Cluster expansion of a lattice gas on the rectangular lattice: how to share the energy among clusters

The infinite rectangular lattice consists of the integer points (x, y), with metric R² = x² + 2y². Each site has an occupation n = 0 or 1, and H = Σ V nᵢnⱼ + Σ W nᵢnⱼnₖ − Σ μ nᵢ, counting each pair once, with couplings labelled by symmetry class. W₁ acts on every image of the right triangle (0,0), (1,0), (0,1) (4 per site). W₂ acts on every image of the straight row (0,0), (1,0), (2,0) (1 per site).

class | R² | example | pairs per site
1 | 1 | (0,0) to (1,0) | 1
2 | 2 | (0,0) to (0,1) | 1

Bound the ground-state energy per site, E₀, for (V₁, V₂, W₁, W₂, μ) = (5, −2, 2, −1, 27), (5, 1, 1, 1, 20) and (3, 1, 1, 1, 11).

With spatial averages θ = ⟨n⟩, P = ⟨nᵢnⱼ⟩ and T = ⟨nᵢnⱼnₖ⟩, the energy per site is E = V₁P₁ + V₂P₂ + 4W₁T₁ + W₂T₂ − μθ. If a cluster's energy ε averages to E over its symmetry images, then E₀ ≥ min ε. Equal shares divide each coefficient by the number of such terms in the cluster. Optimized shares, from a linear program, move weight between terms that are congruent under the lattice's symmetries. Consistent marginals also allow differences of congruent products that are not in H, which average to zero too. Every bound is checked exactly on all states. The clusters need not be nested, and a site's letter also stands for its value.

sites | cluster | terms in θ, P₁, P₂, T₁, T₂ | states up to symmetry
5 | a (0,−1), b (−1,0), c (0,0), d (1,0), e (0,1) | 5, 2, 2, 4, 1 | 18
6 | a (0,0), b (1,0), c (2,0), d (0,1), e (1,1), f (2,1) | 6, 4, 3, 8, 2 | 24
8 | a (−1,0), b (0,0), c (1,0), d (2,0), e (−1,1), f (0,1), g (1,1), k (2,1) | 8, 6, 4, 12, 4 | 76
9 | a (0,0), b (1,0), c (2,0), d (0,1), e (1,1), f (2,1), g (0,2), k (1,2), l (2,2) | 9, 6, 6, 16, 3 | 168
12 | a (−1,0), b (0,0), c (1,0), d (2,0), e (−1,1), f (0,1), g (1,1), k (2,1), l (−1,2), m (0,2), o (1,2), p (2,2) | 12, 9, 8, 24, 6 | 1120

The 6-site cluster can be checked by hand. The table below lists its states up to symmetry, with their sums of the terms in θ, P₁, P₂, T₁, T₂, and their energies.
For (5, −2, 2, −1, 27), equal shares for (θ, P₁, P₂, T₁, T₂) are (−9/2, 5/4, −2/3, 1, −1/2), which gives ε₁ ≥ −119/6. Adding (31/24)(ad + cf) − (31/12)be, which averages to 0, gives ε₁′ ≥ −69/4.
For (5, 1, 1, 1, 20), equal shares are (−10/3, 5/4, 1/3, 1/2, 1/2), which gives ε₂ ≥ −38/3. Adding (1/3)(a + c + d + f) − (2/3)(b + e) + (7/24)(ad + cf) − (7/12)be, which averages to 0, gives ε₂′ ≥ −43/4.
For (3, 1, 1, 1, 11), equal shares are (−11/6, 3/4, 1/3, 1/2, 1/2), which gives ε₃ ≥ −20/3. Adding (1/12)(a + c + d + f) − (1/6)(b + e) + (5/12)(ad + cf) − (5/6)be, which averages to 0, gives ε₃′ ≥ −11/2.

abcdef | sums of its terms | 12ε₁ | 8ε₁′ | 12ε₂ | 8ε₂′ | 12ε₃ | 4ε₃′
000000 | 0, 0, 0, 0, 0 | 0 | 0 | 0 | 0 | 0 | 0
000001 | 1, 0, 0, 0, 0 | −54 | −36 | −40 | −24 | −22 | −7
000010 | 1, 0, 0, 0, 0 | −54 | −36 | −40 | −32 | −22 | −8
000011 | 2, 1, 0, 0, 0 | −93 | −62 | −65 | −46 | −35 | −12
000101 | 2, 0, 0, 0, 0 | −108 | −72 | −80 | −48 | −44 | −14
000111 | 3, 2, 0, 0, 1 | −138 | −92 | −84 | −56 | −42 | −14
001001 | 2, 0, 1, 0, 0 | −116 | −67 | −76 | −43 | −40 | −11
001010 | 2, 0, 0, 0, 0 | −108 | −72 | −80 | −56 | −44 | −15
001011 | 3, 1, 1, 1, 0 | −143 | −85 | −95 | −61 | −47 | −14
001100 | 2, 0, 0, 0, 0 | −108 | −72 | −80 | −48 | −44 | −14
001101 | 3, 0, 1, 0, 0 | −170 | −103 | −116 | −67 | −62 | −18
001110 | 3, 1, 0, 0, 0 | −147 | −98 | −105 | −70 | −57 | −19
001111 | 4, 2, 1, 1, 1 | −188 | −115 | −114 | −71 | −54 | −16
010010 | 2, 0, 1, 0, 0 | −116 | −98 | −76 | −66 | −40 | −18
010011 | 3, 1, 1, 1, 0 | −143 | −116 | −95 | −76 | −47 | −20
010101 | 3, 0, 0, 0, 0 | −162 | −108 | −120 | −80 | −66 | −22
010111 | 4, 2, 1, 2, 1 | −176 | −138 | −108 | −82 | −48 | −20
011011 | 4, 2, 2, 4, 0 | −154 | −113 | −98 | −73 | −38 | −15
011101 | 4, 1, 1, 1, 0 | −197 | −121 | −135 | −85 | −69 | −21
011110 | 4, 2, 1, 2, 0 | −170 | −134 | −114 | −86 | −54 | −22
011111 | 5, 3, 2, 5, 1 | −187 | −135 | −111 | −79 | −39 | −15
101101 | 4, 0, 2, 0, 0 | −232 | −134 | −152 | −86 | −80 | −22
101111 | 5, 2, 2, 2, 1 | −238 | −138 | −144 | −86 | −66 | −18
111111 | 6, 4, 3, 8, 2 | −204 | −136 | −108 | −72 | −24 | −8

For (5, −2, 2, −1, 27), take vacancies only where 2x + y ≡ 0 mod 4 (4-site cell). Its moments (θ, P₁, P₂, T₁, T₂) are (3/4, 1/2, 1/2, 1/4, 1/2), so E₀ ≤ −69/4. The table gives a lowest state of each cluster under equal shares, and its lower bounds. Gaps, in brackets, are relative to the ordering energy (a uniformly random configuration’s energy minus this one’s), −95/8 + 69/4 = 43/8. Consistent marginals gain nothing over optimized shares on these clusters.

sites | lowest state | equal | optimized
5 | 11011 | −108/5 (81%) | −52/3 (1.6%)
6 | 101111 | −119/6 (48%) | −69/4
8 | 10111111 | −439/24 (19%) | −69/4
9 | 111101111 | −62/3 (64%) | −69/4
12 | 111110011111 | −39/2 (42%) | −69/4

So E₀ = −69/4. On 5 sites equal shares pick 11011, which, averaged over the cluster's symmetries, gives ⟨c⟩ = 0 but ⟨a⟩ = 1, although these are congruent.

For (5, 1, 1, 1, 20), take vacancies only where x + 2y ≡ 0 mod 4 (4-site cell). Its moments are (3/4, 1/2, 1/2, 1/4, 1/4), so E₀ ≤ −43/4. Gaps, in brackets, are relative to the ordering energy, −63/8 + 43/4 = 23/8. Consistent marginals gain nothing over optimized shares on these clusters.

sites | lowest state | equal | optimized
5 | 11011 | −16 (183%) | −11 (8.7%)
6 | 101101 | −38/3 (67%) | −43/4
8 | 10111101 | −73/6 (49%) | −43/4
9 | 101101101 | −38/3 (67%) | −43/4
12 | 101111011011 | −73/6 (49%) | −43/4

So E₀ = −43/4.

For (3, 1, 1, 1, 11), take particles only where x + y ≡ 0 mod 2 (2-site cell). Its moments are (1/2, 0, 0, 0, 0), so E₀ ≤ −11/2. Gaps, in brackets, are relative to the ordering energy, −31/8 + 11/2 = 13/8. Consistent marginals gain nothing over optimized shares on these clusters.

sites | lowest state | equal | optimized
5 | 11011 | −44/5 (203%) | −29/5 (18%)
6 | 101101 | −20/3 (72%) | −11/2
8 | 10111101 | −73/12 (36%) | −11/2
9 | 101101101 | −20/3 (72%) | −11/2
12 | 101101011011 | −73/12 (36%) | −11/2

So E₀ = −11/2.

The linear programs for the two largest clusters took 0.07 s on 9 sites and 0.7 s on 12 sites.